Frustrating spins 1/2 on a polyhedron of 8 triangles and 1 hexagon

All 8 sites have spin s = 1/2. H = Σ J Sᵢ·Sⱼ over 15 bonds:
J = 1 on 1–2, 1–8, 2–3, 2–6, 3–5, 4–5, 5–6, 5–7, 6–8, 7–8
J = x on 1–6, 3–4, 3–6, 4–7, 6–7
As x rises from 0, bound the first point x* at which the ground state's total spin changes.

Bounds are rounded outwards (lower ones down, upper ones up), and the intercepts and slopes of the states' lines are rounded up. Percentages come from the printed bounds.

Write H = A + xB. For x ≤ 0, Lieb–Mattis applies to the sublattices {1,3,4,6,7} and {2,5,8}, of spins 5×1/2 = 5/2 and 3×1/2 = 3/2, so S = 1. Let E be the lowest energy with S = 1, and F that of the other 4 sectors. Certified diagonalization (<0.1 s) gives, at x = 0:
S | multiplets | energy ≥ | slope ⟨B⟩ ≤
0 | 14 | −3.421 | 0.011
1 | 28 | −3.867 | 1.143
2 | 20 | −2.506 | 1.165
3 | 7 | −0.377 | 1.149
4 | 1 | 2.499 | 1.251

Split B into solvable pieces, with S(…) summing spins:
  S₆·S(1,3,7) ≥ −(1/2)×(3/2 + 1) = −1.25
  S₄·S(3,7) ≥ −(1/2)×(1 + 1) = −1
So B ≥ −1.25 − 1 = −2.25. By Weyl, F ≥ −3.421 − 2.25x while E's state at x = 0 gives E ≤ −3.866 + 1.143x, so x* ≥ 0.445/3.393 ≥ 0.131.

E and F are concave, so they lie above their chords and below their states' lines ⟨A⟩ + x⟨B⟩. The spin holds while one of E's lines is under F's chords, and has changed once one of F's lines is under E's chords. A coarse scan first finds the spin changed at x = 0.5, so start there.
x = 0.5: E ≥ −3.315 with line −3.833 + 1.039x, and F ≥ −3.534 (S = 0) with line −3.31 − 0.447x.
  −3.833 + 1.039x minus F's chord is −0.412 at 0 and 0.2205 at 0.5, so x* ≥ 0.5×0.412/0.6325 ≥ 0.325.
  −3.31 − 0.447x minus E's chord is 0.557 at 0 and −0.2185 at 0.5, so x* ≤ 0.5×0.557/0.7755 ≤ 0.360.
x = 0.35: E ≥ −3.475 with line −3.855 + 1.09x, and F ≥ −3.476 (S = 0) with line −3.363 − 0.32x.
  −3.855 + 1.09x minus F's chord is −0.434 at 0 and 0.0025 at 0.35, so x* ≥ 0.35×0.434/0.4365 ≥ 0.3479.
  −3.363 − 0.32x minus E's chord is 0 at 0.35 and −0.208 at 0.5, so x* ≤ 0.35 + 0.15×0/0.208 ≤ 0.3500.
x = 0.349: E ≥ −3.4753 with line −3.8555 + 1.0899x, and F ≥ −3.4757 (S = 0) with line −3.3641 − 0.3192x.
  −3.8555 + 1.0899x minus F's chord is −0.4345 at 0 and 0.0005751 at 0.349, so x* ≥ 0.349×0.4345/0.4350751 ≥ 0.3485.
  −3.3641 − 0.3192x minus E's chord is 0.5029 at 0 and −0.0002008 at 0.349, so x* ≤ 0.349×0.5029/0.5031008 ≤ 0.3489.

So 0.3485 ≤ x* ≤ 0.3489. The width is 0.11% of the lower end, and Weyl's bound reached 38% of that end. To first order in x, S = 0 would cross at (−3.421 + 3.867)/(1.143 − 0.011) ≈ 0.394. Classical spins start to cant near 0.342. Further diagonalization finds a ground state with S = 0 at x = 0.35, 0.5, 1 and 1.5; S = 1 at x = 2, 3, 5 and 10.